Coupled CH₃ tops in 2,2-difluoropropane

In 2,2-difluoropropane (SMILES CC(C)(F)F), top 1 is a CH₃ on C and top 2 a CH₃ on C. Let φᵢ be top i's angle from the potential's minimum, right-handed about the bond that points out to it. With pᵢ = −i∂/∂φᵢ, yᵢ = 1 − cos 3φᵢ and sᵢ = sin 3φᵢ, the model on the torus is, in cm⁻¹,

H = 5.4p₁² + 5.4p₂² − 0.17p₁p₂ + 574y₁ + 574y₂ + 92y₁y₂ − 96s₁s₂.

The potential was fitted to MP2/def2-TZVP energies of relaxed structures (rms error 4 cm⁻¹), and the kinetic terms come from the moments of inertia; the rounded numbers define H. Each pᵢ is conserved modulo 3. Let E(σ₁,σ₂) be the lowest level with pᵢ ≡ σᵢ, and bound E(0,0), E(1,0), E(1,1) and E(1,−1) well enough to order them. All claims are about this model, not about experiment.

Bounds, including derived ones and the separated tops' levels, are rounded outwards (lower ones down, upper ones up), unless marked ≈. The percentage comes from the printed numbers.

First separate the tops, using −0.17p₁p₂ ≥ −0.085(p₁² + p₂²), 92y₁y₂ ≥ 0 and −96s₁s₂ ≥ −48(s₁² + s₂²). Then H ≥ h₁ + h₂, with h₁ = 5.315p₁² + 574y₁ − 48s₁² and h₂ the same for top 2. Plane waves with a bounded tail give their two lowest levels from below: h₁ has 105.49 and 313.055 for σ = 0, and 105.49 and 313.055 for σ = ±1. The sum of the two tops' lowest levels bounds a sector's lowest level. The smaller sum with one top excited, β, bounds its next level.

In every sector the separable bound is 210.98, and β = 418.545.

Against the upper bound E(0,0) ≤ 230.434047 found below, this is 19.5 too low (8.5% of E(0,0), in 300 ms), whereas the product state closest to the last Ritz vector below gives E(0,0) ≤ 230.93, 0.50 higher. Switching on one coupling at a time (uncertified), −0.17p₁p₂ moves the level by −0.0069 and leaves a slack of 1.8; 92y₁y₂ moves the level by 0.96 and leaves a slack of 0.96; −96s₁s₂ moves the level by −0.63 and leaves a slack of 17.

In waves with pᵢ = σᵢ + 3kᵢ, the diagonal is the kinetic energy plus 1240, and the elements for a step in (p₁, p₂) are −333 for ±(3, 0), −333 for ±(0, 3), 47 for ±(3, 3) and −1 for ±(3, −3). Keep |kᵢ| ≤ M. The Ritz vector's mean and variance, evaluated exactly, go into Temple's inequality with β. In the table it first beats the separable bound at M = 3, where it is 232.50 − 2268.5/(418.545 − 232.50) ≈ 220.3 for E(0,0). Differences between sectors are taken before the levels' bounds are rounded.

M | E(0,0) | E(1,0) − E(0,0) | E(1,1) − E(1,−1) | time
1 | [−2697, 391] | [−3659, 3092] | [−4470, 4524] | 7 ms
2 | [148, 254] | [−109, 108] | [−116, 116] | 10 ms
3 | [220, 233] | [−14, 13] | [−16, 16] | 30 ms
4 | [229.74, 230.53] | [−1.0, 0.9] | [−1.2, 1.2] | 50 ms
5 | [230.410, 230.437] | [−0.035, 0.027] | [−0.047, 0.047] | 60 ms
6 | [230.43361, 230.43408] | [−0.0007, 0.0005] | [−0.0010, 0.0010] | 80 ms
7 | [230.434041, 230.434047] | [−0.1×10⁻⁵, 1.3×10⁻⁵] | [−1.3×10⁻⁵, 1.3×10⁻⁵] | 100 ms
8 | [230.434046, 230.434047] | [7.633×10⁻⁶, 7.731×10⁻⁶] | [−10×10⁻⁸, 10×10⁻⁸] | 200 ms
9 | [230.434046, 230.434047] | [7.6957×10⁻⁶, 7.6963×10⁻⁶] | [−4.8×10⁻¹⁰, 4.8×10⁻¹⁰] | 200 ms
10 | [230.434046, 230.434047] | [7.6960×10⁻⁶, 7.6961×10⁻⁶] | [−2.0×10⁻¹², 1.3×10⁻¹²] | 300 ms
11 | [230.434046, 230.434047] | [7.6960×10⁻⁶, 7.6961×10⁻⁶] | [−3.339×10⁻¹³, −3.262×10⁻¹³] | 600 ms
12 | [230.434046, 230.434047] | [7.6960×10⁻⁶, 7.6961×10⁻⁶] | [−3.3006×10⁻¹³, −3.3004×10⁻¹³] | 500 ms

The sign of E(1,0) − E(0,0) is fixed at M = 8 and the sign of E(1,1) − E(1,−1) is fixed at M = 11. The last row's bounds also put E(1,1) − E(1,0) in [7.6960×10⁻⁶, 7.6961×10⁻⁶], so the order in 2,2-difluoropropane is E(0,0) < E(1,0) < E(1,1) < E(1,−1). The splitting E(1,0) − E(0,0) is 230.72 to 230.73 kHz. For independent tops the splittings would add; here the mean of E(1,±1) departs from that by an amount in [7.15×10⁻¹³, 7.16×10⁻¹³]. Alone, and uncertified, −0.17p₁p₂ would make E(1,1) − E(1,−1) equal to −3.1×10⁻¹³, and −96s₁s₂ to 2.1×10⁻¹⁴.

Gaps and ratios use the printed bounds unless stated. Intermediate decimals and uncertified values are each rounded from full precision. The conclusions use the row M = 12.